Model of an ion on a combination sideband and a blue sideband: fourth level of a sector

A doublet (σz = ±1, σ₊ = σ₋† = |↑⟩⟨↓|) couples to untruncated oscillators a and b. In units of a's quantum,
H = a†a + b†b + 1.5σz + 0.6(abσ₊ + a†b†σ₋) + 0.8(a†σ₊ + aσ₋).
Enclose the fourth-lowest eigenvalue E among the states that H connects to |0,0,↓⟩ (no quanta in a, none in b).

Bounds are rounded outwards (lower ones down, upper ones up). Gaps come from the printed numbers.

abσ₊ annihilates |0,0,↓⟩, and a†σ₊ and a†b†σ₋ alternately generate |0,0,↓⟩, |1,0,↑⟩, |2,1,↓⟩, |3,1,↑⟩, |4,2,↓⟩, …. In this chain d(n) = ⟨n|H|n⟩ and β(n) = ⟨n−1|H|n⟩², counting sites from 0.
|2j,j,↓⟩: d(2j) = 2j + j − 1.5 = 3j − 1.5, β(2j) = 0.36j(2j).
|2j+1,j,↑⟩: d(2j+1) = (2j+1) + j + 1.5 = 3j + 2.5, β(2j+1) = 0.64(2j+1).
Thus d = −1.5, 2.5, 1.5, 5.5, 4.5, 8.5, 7.5, 11.5, … and β = 0, 0.64, 0.72, 1.92, 2.88, 3.2, 6.48, 4.48, ….

For any weight q > 0, a link can lower the energy by at most qψ(n)² + (β/q)ψ(n−1)², by a completed square. So H ≥ diag R, with R(n) = d(n) − q(n) − β(n+1)/q(n+1) and q(0) = 0. For the tail, q(2j) = 0.5(2j) and q(2j+1) = 0.5(2j+1) give
R(2j) = 3j − 1.5 − 0.5(2j) − 1.28 = 2j − 2.78,
R(2j+1) = 3j + 2.5 − 0.5(2j+1) − 0.72(j+1) = 1.28j + 1.28.
Beyond site 9, R(n) ≥ R(10) = 7.22 ≥ x = 3.19, so there the pivots of H − x, eliminated inwards by p(n) = d(n) − x − β(n+1)/p(n+1), are at least q(n). From q(10) = 5, rounding down:
p(9): 11.31 − 18/5 → 7.71
p(8): 7.31 − 5.76/7.71 → 6.562
p(7): 8.31 − 11.52/6.562 → 6.554
p(6): 4.31 − 4.48/6.554 → 3.626
p(5): 5.31 − 6.48/3.626 → 3.522
p(4): 1.31 − 3.2/3.522 → 0.401
p(3): 2.31 − 2.88/0.401 → −4.873
p(2): −1.69 + 1.92/4.873 → −1.296
p(1): −0.69 + 0.72/1.296 → −0.135
p(0): −4.69 + 0.64/0.135 → 0.05
With three negative pivots, Sylvester's law of inertia allows at most three levels below x, so E ≥ 3.19.

Cutting the chain after site 9 can only raise each level (Ritz). At x = 3.192, rounding up:
p(9): 11.308 → 11.308
p(8): 7.308 − 5.76/11.308 → 6.799
p(7): 8.308 − 11.52/6.799 → 6.614
p(6): 4.308 − 4.48/6.614 → 3.631
p(5): 5.308 − 6.48/3.631 → 3.524
p(4): 1.308 − 3.2/3.524 → 0.4
p(3): 2.308 − 2.88/0.4 → −4.892
p(2): −1.692 + 1.92/4.892 → −1.299
p(1): −0.692 + 0.72/1.299 → −0.137
p(0): −4.692 + 0.64/0.137 → −0.02
Four are negative, so E < 3.192.

Likewise, with more digits and enough sites to converge, for levels 1 to 5:
level | uncoupled | lower | upper
1 | −1.5 | −1.6636 | −1.6635
2 | 1.5 | 0.6759 | 0.6760
3 | 2.5 | 2.6880 | 2.6881
4 | 4.5 | 3.1911 | 3.1912
5 | 5.5 | 4.9822 | 4.9823
Levels 3 and 4 stay at least 0.503 apart.

Levels 3 to 5 have the mean spacing D ≈ 1.15. Each row is a separate certificate, whose pivots keep more digits than the worked ones.
last site kept | lower (pivots) | upper (chain cut there) | gap/D | time
3 | 1.22 (tail) | 5.96 | 4.1 | 2 ms
4 | 3.10 | 3.62 | 0.45 | 3 ms
6 | 3.166 | 3.211 | 0.039 | 4 ms
8 | 3.1905 | 3.1917 | 0.0010 | 5 ms
11 | 3.1911838 | 3.1911862 | 2.1e-6 | 4 ms
13 | 3.191185239 | 3.191185256 | 1.5e-8 | 4 ms
(tail): set by the least R further out.

The uncertified eigenvector's largest weights are 42% on |1,0,↑⟩, 26% on |4,2,↓⟩ and 18% on |2,1,↓⟩, with ⟨a†a⟩ ≈ 2.45, ⟨b†b⟩ ≈ 0.970 and ⟨σz⟩ ≈ 0.020.